Bounds on the spread of a 8σ hole in BeSe

BeSe has a bond of 1.87 Å, with z pointing from Be to Se. Ĥ is the Coulomb Hamiltonian of 8 electrons (30 more are frozen) in 8 orbitals: 8σ² 9σ² 4π⁴ of Hartree–Fock (RHF) in cc-pVTZ, and the 4 virtual combinations closest to the ANO-RCC-MB space. Its rounded integrals define a finite-basis problem, not the continuum one. Energies are in eV, with totals counted from E(RHF) = −2414.491 Eh. The Fock levels are 8σ −22.46 (76% on Se), 9σ −10.98 (79% on Se), 4π −8.72 (79% on Se), 10σ −1.04 (93% on Be), 5π 3.21 (79% on Be) and 11σ 11.35 (62% on Be). Percentages are uncertified weights of orbitals on atoms and, below, of vectors in excitations i → a of the RHF determinant (only the largest are listed).

ψ is the lowest of 492 ¹A₁ states (in C₂v). An electron is suddenly removed from 8σ. Bound the probability F(t) that the ion is left less than t above ψ, from k Lanczos steps on the normalized hole state. Their diagonal and off-diagonal elements a_k and b_k are fixed by its first 2k energy moments (ψ comes from an untimed, verified diagonalization). Bounds are rounded outwards. Widths are taken from the printed bounds; other table entries, intermediate steps and diagnostics use unrounded values.

The 8σ spin orbital has occupation 0.9969, and its hole spreads over 616 ²A₁ states with mean a₁ = 23.253, against Koopmans' 22.46. The variance, b₁² = 4.228², is 30% 8σ 4π → 5π, 21% 8σ 9σ → 10σ and 16% 8σ² → 11σ. By Cantelli, F(15) ≤ 4.228²/(4.228² + 8.253²) ≈ 0.208 and F(39) ≥ 15.747²/(4.228² + 15.747²) ≈ 0.932.

With a₂ = 33.743 and b₂ = 10.950, the orthonormal polynomials at t = 27 are p₁ = 3.747/4.228 = 0.8862 and p₂ = (−6.743×0.8862 − 4.228)/10.950 = −0.9318. So a line at 27 can hold at most 1/(1 + 0.8862² + 0.9318²) ≈ 0.377. It does so when the Lanczos matrix is extended to 3×3 with the diagonal element 27 − 10.950×0.8862/(−0.9318) ≈ 37.4, which gives the rounded weights 0.6096 at 20.4, 0.3768 at 27 and 0.0136 at 47. By the Chebyshev–Markov–Stieltjes inequalities, its weight below t, without and with that line, encloses the true one: F(27) is in [0.609, 0.987]. No gap is needed.

The chain goes on with (a, b) = (40.3, 15.4), (42.9, 18.9), …, and 32 steps take 6 ms. The table bounds F(t), and its last row the most that any cell of a fine partition of the energy axis can hold:
t | k = 1 | k = 2 | k = 4 | k = 8 | k = 16 | k = 32
15 | [0, 0.208] | [0, 0.074] | [0, 0.031] | [0, 0.024] | [0, 0.006] | [0, 0.001]
19 | [0, 0.498] | [0, 0.340] | [0, 0.300] | [0.011, 0.186] | [0.045, 0.099] | [0.053, 0.086]
21 | [0, 0.779] | [0, 0.748] | [0.003, 0.704] | [0.027, 0.564] | [0.053, 0.342] | [0.073, 0.187]
23 | [0, 0.997] | [0.057, 0.958] | [0.150, 0.916] | [0.237, 0.889] | [0.410, 0.863] | [0.650, 0.831]
25 | [0.145, 1] | [0.382, 0.977] | [0.435, 0.964] | [0.618, 0.922] | [0.751, 0.884] | [0.803, 0.854]
27 | [0.439, 1] | [0.609, 0.987] | [0.650, 0.978] | [0.754, 0.948] | [0.820, 0.904] | [0.832, 0.895]
31 | [0.770, 1] | [0.800, 0.998] | [0.849, 0.991] | [0.865, 0.986] | [0.875, 0.981] | [0.893, 0.958]
39 | [0.932, 1] | [0.940, 1] | [0.958, 1] | [0.974, 0.997] | [0.980, 0.995] | [0.984, 0.991]
any one line | ≤ 1 | ≤ 0.94 | ≤ 0.81 | ≤ 0.78 | ≤ 0.73 | ≤ 0.69

Diagonalization (uncertified) finds the main lines 0.10 at 21.38 (46% 4π² → 11σ), 0.54 at 22.18 (53% 8σ hole), 0.080 at 23.01 (29% 4π² → 11σ) and 0.068 at 31.67 (41% 8σ 4π → 5π). The widest interval left, at t = 23, is 0.01 eV from the line at 23.01. By k = 32, at least 31% of the 8σ hole is provably outside its strongest line.

For each hole, the same bounds on F at a window's two ends bound the weight in it:
hole | occupation | a₁ | b₁ | k | heaviest Ritz line | window | weight in it
8σ | 0.997 | 23.25 | 4.23 | 32 | 0.684 at 22.12 | 20 to 24 | [0.664, 0.777]
9σ | 0.968 | 11.84 | 3.56 | 32 | 0.922 at 11.02 | 9 to 13 | [0.923, 0.924]
4π | 0.975 | 9.61 | 3.02 | 32 | 0.918 at 8.87 | 7 to 11 | [0.918, 0.919]